Delsarte–Yudin bounds for 58 particles on the sphere S² with the soft-core repulsion 1/(1 + (r/1.5)⁶)

N = 58 classical particles lie on the unit sphere in ℝ³, and r is the chord between two. The energy E sums 1/(1 + (r/1.5)⁶) over all 1653 pairs, and E₀ is its minimum. Particles may coincide.

Bounds are rounded outwards (lower ones down, upper ones up). Gaps and the slack on the trial come from the printed bounds.

Write 1/(1 + (r/1.5)⁶) as f(t), with t = x·y = 1 − r²/2. The zonal polynomials of S² are P₁ = t, P₂ = (3t² − 1)/2, P₃ = (5t³ − 3t)/2, P₄ = (35t⁴ − 30t² + 3)/8, P₅ = (63t⁵ − 70t³ + 15t)/8, … By the addition theorem, each structure factor S_k = 1 + (1/29) Σ_pairs P_k(t) is a sum of squares. For h = Σ c_k P_k,
E = 1682 c₀ − 29 h(1) + Σ_pairs (f − h) + 29 Σ_(k≥1) c_k S_k,
so E₀ ≥ 1682 c₀ − 29 h(1) if h ≤ f and c₁, c₂, … ≥ 0. Numerically f = 0.597 + 0.520 P₁ − 0.00657 P₂ − 0.114 P₃ − 0.0234 P₄ + 0.0195 P₅ + 0.0105 P₆ + … The negative P₂ term rules out h = f.

Linear programs find h, and interval arithmetic proves h ≤ f. The dual optimum (uncertified) gives a particle w partners at each contact point t, and its first negative S_k shows the least degree worth trying next.
degree | t (w) with w ≥ 0.01 | f(t) | lower bound | next S_k ≤ −0.002 (k ≤ 30) | seconds
1 | −0.417 (40.9), 1 (16.1) | 0.334, 1 | 861.88 | – | 0.01

The best of 300 descents puts the particles on 4 sites, to within r = 0.02: 2 sites holding 15 and 2 sites holding 14. Pairs of sites lie at t = −0.358 (×1), −0.333 (×4), −0.308 (×1). Its S_k start 0.0050, 0.054, 32, 15, 0.084, 23. Its verified energy gives 861.88 ≤ E₀ ≤ 865.03. Random positions average 986.7, so the correlation energy (the amount that the upper bound saves) is 121.7. Relative to the correlation energy, the gap is 2.6% at degree 1.

A short certificate is exactly
h = 0.5295 + 0.47 P₁,
with h ≤ f proved on 9 subintervals. It has h(1) = 0.9995 against f(1) = 1, so E₀ ≥ 861.63. Its slack on the trial is 3.40. From unrounded values, the S_k supply 2.0% of that. The table shares out the rest, assigning the trial's pairs to the nearest local minimum of f − h.
t | P₁ | f | h | pairs | share of slack
−0.418 | −0.418 | 0.3331 | 0.3330 | 1261 | 92.2%
1 | 1 | 1.0000 | 0.9995 | 392 | 5.8%

The same h gives E₀ ≥ 0.26475N² − 0.49975N for every N.
N | lower | trial's sites × occupancy | upper
56 | 802.27 | 4×14 | 805.32
57 | 831.68 | 1×15 + 3×14 | 834.94
58 | 861.63 | 2×15 + 2×14 | 865.03
59 | 892.10 | 3×15 + 1×14 | 895.58
60 | 923.11 | 4×15 | 926.61

Must particles come close? If all pairs have r ≥ r₀, h ≤ f is only needed there, and degree 30 gives E ≥ 861.93 for r₀ = 0.02, E ≥ 862.16 for r₀ = 0.05 and E ≥ 866.13 for r₀ = 0.1. The last exceeds the upper bound, so every ground state has a pair with r < 0.1.